The 3dδ level of ClNa²⁷⁺ at R = 0.2 bohr

An electron in ℝ³ has H = −½Δ − 17/r_A − 11/r_B in atomic units, with A and B fixed 0.2 apart. In ξ = (r_A+r_B)/0.2 and η = (r_B−r_A)/0.2, 3dδ has axial angular momentum m = 2, no node in ξ and no node in η. We enclose the 3dδ eigenvalue E.

Bounds are rounded outwards (lower ones down, upper ones up). Gaps and percentages come from the printed numbers, unless stated otherwise.

At R = 0 the level is the 3d state of charge 28, at −392/9. At large R, 3dδ becomes A's n = 3 parabolic state with n₁ = 0, n₂ = 0, at −289/18. The united-atom series −392/9 + (41888/405)R² estimates −39.4, without proof.

With E = −50p², 2r_Ar_B(H−E) splits into
X = −∂(ξ²−1)∂ + 4/(ξ²−1) + p²(ξ²−1) − 5.6ξ on ξ > 1 and Y = −∂(1−η²)∂ + 4/(1−η²) + p²(1−η²) − 1.2η on |η| < 1.
Let α be X's lowest eigenvalue, and β Y's lowest. Both grow with p, and they cancel at the p of 3dδ. So any p and λ with α ≥ λ ≥ −β prove E ≥ −50p², and the reverse inequalities prove the reverse.

For a lower bound take p = 0.902 and λ = −6.65, and put ν = 5.6/2p = 1400/451 and x = 1.804(ξ−1). Expand in Laguerre functions, f = x e^(−x/2) Σ cₖLₖ⁽²⁾(x), whose squared norms go as the binomials C(k+2,2). X is the diagonal 3.608(k+3/2) − ν(ν−1) − 5.6, plus D†D with D = x d/dx + x/2 − 949/451, minus 3.608/(x+3.608). D†D is a sum of squares that link neighbouring k. The last term is −1 plus more squares, since f²x/(x+3.608) is the minimum of (f−d)² + xd²/3.608 over a second series d with coefficients dₖ. Dropping the squares that reach k ≥ 2 can only lower X + 6.65. It leaves a diagonal tail ≥ 6.14 and this form, exact in the proof and rounded here:
−1.070c₀² + 7.614c₁² + (1.104c₀ + 3c₁)² + (c₀ − d₀)² + 3(c₁ − d₁)² + 0.8315(d₀ − d₁)².
Gaussian elimination, here and below on the exact form, gives the pivots 1.83 (d₀), 0.603 (c₀), 3.11 (d₁), 1.34 (c₁). Each negative one counts an eigenvalue under λ, and with no negative pivot, α ≥ −6.65.

On series Σ (2l+1)uₗPₗ⁽²⁾(η) of associated Legendre functions, Y − 6.65 has the form Σ C(l+2,4)[(2l+1)(l²+l−7.85)uₗ² + 1.2(l+3)(uₗ−uₗ₊₁)² + 0.813604(l+3)(l+4)(uₗ−uₗ₊₂)²/(2l+3)]. Dropping the squares that reach l ≥ 6 leaves a tail ≥ 34.15 and this symmetric 4×4 band matrix:
l | diagonal | to l+1 | to l+2 | pivot
2 | 0.2369 | −6 | −3.487 | 0.237
3 | 206.2 | −36 | −18.98 | 54.3
4 | 1806 | −126 | – | 1470
5 | 8673 | – | – | 8647
With no negative pivot, β ≥ 6.65 and E ≥ −50(0.902)² ≥ −40.69.

For an upper bound keep every square, but set the coefficients with k ≥ 2 or l ≥ 6 to zero, which can only raise α and β. At p = 0.895, λ = −6.7 and ν = 560/179, X + 6.7 gives
−1.189c₀² + 7.173c₁² + (1.128c₀ + 3c₁)² + 3(0.1285c₁)² + (c₀ − d₀)² + 3(c₁ − d₁)² + 0.8380(d₀ − d₁)² + 3.352d₁²,
which is about −0.99 at (d₀, c₀, d₁, c₁) = (3, 5, 0, −1), so α < −6.7. Y − 6.7 gives Σ C(l+2,4)[(2l+1)(l²+l−7.9)uₗ² + 1.2(l+3)(uₗ−uₗ₊₁)² + 0.801025(l+3)(l+4)(uₗ−uₗ₊₂)²/(2l+3)], which is about −0.067 at (u₂, u₃, u₄, u₅) = (1, 0, 0, 0). So β < 6.7 and E < −40.05.

Keeping N Laguerre and L Legendre terms, and tuning p, gives these bounds on E. The spreads are the distances between the two bounds on α, and on β, at the true p.
N | L | α spread | β spread | lower | upper | gap/(−E) | time
0 | 0 | – | – | −54.8 | none | – | 10 ms
2 | 2 | 0.002 | 0.7 | −43.8 | −40.4 | 8.4% | 60 ms
2 | 4 | 0.002 | 8×10⁻⁵ | −40.4763 | −40.4692 | 0.018% | 20 ms
3 | 4 | 4×10⁻⁵ | 8×10⁻⁵ | −40.47200 | −40.47150 | 0.0012% | 8 ms
4 | 6 | 3×10⁻⁶ | 2×10⁻⁹ | −40.471580 | −40.471565 | 3.7×10⁻⁵% | 8 ms
5 | 6 | 4×10⁻⁷ | 2×10⁻⁹ | −40.4715716 | −40.4715699 | 4.2×10⁻⁶% | 10 ms
The first row, with no squares, solves 6p + 2.8/p − 7.84/p² = 1.8. With long cuts but one whole group of squares omitted, the bound is −45.8 without 1.2(1−η) (13% too low), −43.8 without p²(1−η²) (8.2% too low), −43.1 without D†D (6.5% too low) and −42.6 without the differences of the dₖ (5.3% too low). The estimate −39.4 was 2.6% too high.

Uncertified, the eigenfunctions of X and Y for 3dδ have ⟨ξ⟩ = 3.293, ⟨ξ²⟩ = 12.31, ⟨η⟩ = 0.060 and ⟨η²⟩ = 0.148. So ⟨1/r_A⟩ = 10(3.293 + 0.060)/(12.31 − 0.148) = 2.76, ⟨1/r_B⟩ = 10(3.293 − 0.060)/(12.31 − 0.148) = 2.66. Their unrounded values give ⟨−½Δ⟩ = 35.7 and, by the virial theorem, dE/dR = 24.

Changing the number of η nodes from 0, cuts that reach a gap of 0.01% before rounding give:
level | ξ, η nodes | p | N | L | E
3dδ | 0, 0 | 0.90 | 3 | 4 | [−40.472, −40.471]
4fδ | 0, 1 | 0.70 | 3 | 4 | [−24.475, −24.472]
5gδ | 0, 2 | 0.56 | 4 | 5 | [−15.734, −15.732]
6hδ | 0, 3 | 0.47 | 5 | 6 | [−10.915, −10.914]
7iδ | 0, 4 | 0.40 | 6 | 7 | [−8.0115, −8.0113]